Bounds on Be₂H⁷⁺ (line with spacings R and 3R/2, R = 0.8 bohr) carried over from other molecules

Two electrons move in the continuum around fixed nuclei: Be(1), Be(2) and H lie on a line in that order, with spacings R and 3R/2, where R = 0.8. In atomic units Ĥ = h₁ + h₂ + 1/r₁₂, with h = −∇²/2 − 4/r_Be(1) − 4/r_Be(2) − 1/r_H. Energies omit the nuclear repulsion, 16/0.8 + 4/1.2 + 4/2 ≈ 25.333. The point group is C∞v, of whose rotations about the z axis only multiples of 45° are used to sort the states. How well do certified results for other charges and sizes bound the energy E of its lowest singlet and triplet, with no new integral?

Bounds are rounded outwards (lower ones down, upper ones up), with L/κ and its weighted sum rounded down and the cost of missing charge up. Percentages come from the printed numbers.

Let another molecule have the certified lower bound L, and fit on some of these centres when enlarged κ times. Scaling gives κT − ΣZ/r + 1/r₁₂ ≥ L/κ with its charges Z, where T is the kinetic energy. From a library of solved molecules of comparable charge and size, a linear program picks some, with weights w that use no more repulsion than Ĥ has (Σw ≤ 1), and leave a share t = 1 − Σwκ ≥ 0 of T. If charges totalling z are missing once w is rounded down, they and tT are bounded like a hydrogenic atom, which costs z²/t for singlets and 5z²/(8t) for triplets. Then E is at least Σ wL/κ less that cost. Each row names a molecule, its charges and the centres that it is put on, and κ is the first two centres' distance here over that in the molecule (rounded up if irrational).

singlets of diatomics | L | κ | Z at Be(1) | Z at Be(2) | Z at H | L/κ | w
Li₂⁴⁺ (3, 3) on Be(1), Be(2) | −13.512 | 0.8/1.25 = 0.64 | 3 | 3 | 0 | −21.113 | 0.604
C₂¹⁰⁺ (6, 6) on Be(1), H | −44.857 | 2/1.25 = 1.6 | 6 | 0 | 6 | −28.036 | 0.035
C₂¹⁰⁺ (6, 6) on Be(1), H | −43.354 | 2/1.5 = 4/3 | 6 | 0 | 6 | −32.516 | 0.048
N₂¹²⁺ (7, 7) on Be(1), Be(2) | −79.698 | 0.8/0.5 = 1.6 | 7 | 7 | 0 | −49.812 | 0.241
N₂¹²⁺ (7, 7) on Be(2), H | −65.942 | 1.2/0.8 = 1.5 | 0 | 7 | 7 | −43.962 | 0.071
weighted sum |  | 0.99866 | 3.997 | 3.996 | 0.995 | −30.4203 | 0.999

With z = 0.003 + 0.004 + 0.005 and t = 0.00134, E ≥ −30.4203 − 0.1075 = −30.5278.

singlets of up to three centres | L | κ | Z at Be(1) | Z at Be(2) | Z at H | L/κ | w
Li₂He⁶⁺ (3, 3, 2) on Be(1), Be(2), H | −17.059 | 0.8/1 = 0.8 | 3 | 3 | 2 | −21.324 | 0.5
Be₂⁶⁺ (4, 4) on Be(1), Be(2) | −26.344 | 0.8/0.8 = 1 | 4 | 4 | 0 | −26.344 | 1/3
N₂¹²⁺ (7, 7) on Be(1), Be(2) | −79.698 | 0.8/0.5 = 1.6 | 7 | 7 | 0 | −49.812 | 1/6
weighted sum |  | 1 | 4 | 4 | 1 | −27.7454 | 1

No charge is missing, so E ≥ −27.7454. From above, the library's best singlet trial function for this shape, that of Li₂H⁵⁺ (3, 3, 1) on Be(1), Be(2), H, with κ = 0.8, has T ≤ 8.093, 1/r₁₂ ≤ 1.362 and Σ1/r ≥ 3.887 at Be(1), 4.233 at Be(2) and 1.067 at H, so E ≤ 8.093/0.8² + (1.362 − 4·3.887 − 4·4.233 − 1.067)/0.8 ≤ −27.585.

triplets of diatomics | L | κ | Z at Be(1) | Z at Be(2) | Z at H | L/κ | w
Li₂⁴⁺ (3, 3) on Be(1), Be(2) | −12.860 | 0.8/1.25 = 0.64 | 3 | 3 | 0 | −20.094 | 0.566
CB⁹⁺ (6, 5) on Be(2), Be(1) | −46.157 | 0.8/0.6 = 4/3 | 5 | 6 | 0 | −34.618 | 0.095
C₂¹⁰⁺ (6, 6) on Be(1), H | −43.352 | 2/1.5 = 4/3 | 6 | 0 | 6 | −32.514 | 0.091
N₂¹²⁺ (7, 7) on Be(1), Be(2) | −73.831 | 0.8/0.5 = 1.6 | 7 | 7 | 0 | −46.145 | 0.182
N₂¹²⁺ (7, 7) on Be(2), H | −65.329 | 1.2/0.8 = 1.5 | 0 | 7 | 7 | −43.553 | 0.064
weighted sum |  | 0.99744 | 3.993 | 3.99 | 0.994 | −28.8065 | 0.998

With z = 0.007 + 0.01 + 0.006 and t = 0.00256, E ≥ −28.8065 − 0.1292 = −28.9357.

triplets of up to three centres | L | κ | Z at Be(1) | Z at Be(2) | Z at H | L/κ | w
Li₂He⁶⁺ (3, 3, 2) on Be(1), Be(2), H | −15.733 | 0.8/1 = 0.8 | 3 | 3 | 2 | −19.667 | 0.5
Be₂⁶⁺ (4, 4) on Be(1), Be(2) | −24.146 | 0.8/0.8 = 1 | 4 | 4 | 0 | −24.146 | 1/3
N₂¹²⁺ (7, 7) on Be(1), Be(2) | −73.831 | 0.8/0.5 = 1.6 | 7 | 7 | 0 | −46.145 | 1/6
weighted sum |  | 1 | 4 | 4 | 1 | −25.5730 | 1

No charge is missing, so E ≥ −25.5730. From above, the library's best triplet trial function for this shape, that of Li₂H⁵⁺ (3, 3, 1) on Be(1), Be(2), H, with κ = 0.8, has T ≤ 10.403, 1/r₁₂ ≤ 0.931 and Σ1/r ≥ 4.138 at Be(1), 4.155 at Be(2) and 1.084 at H, so E ≤ 10.403/0.8² + (0.931 − 4·4.138 − 4·4.155 − 1.084)/0.8 ≤ −25.401.

Solving this system directly shows the losses. In brackets is each bound's distance from the direct upper bound, relative to the ionization energy (the ion's ground energy, from a separate trial function, less this level's upper bound: −14.790 + 27.656 = 12.866 for ¹Σ⁺, −14.790 + 25.482 = 10.692 for ³Σ⁺):

spin | direct enclosure | direct, without electron repulsion | carried lower bounds | carried upper bound
singlet | [−27.6570377, −27.6569763] | −29.596 (15%) | −30.5278 (22%), −27.7454 (0.69%) | −27.585 (0.56%)
triplet | [−25.4830119, −25.4829683] | −26.719 (12%) | −28.9357 (32%), −25.5730 (0.84%) | −25.401 (0.77%)

The carried bounds alone put the triplet at least 2.0120 above the singlet.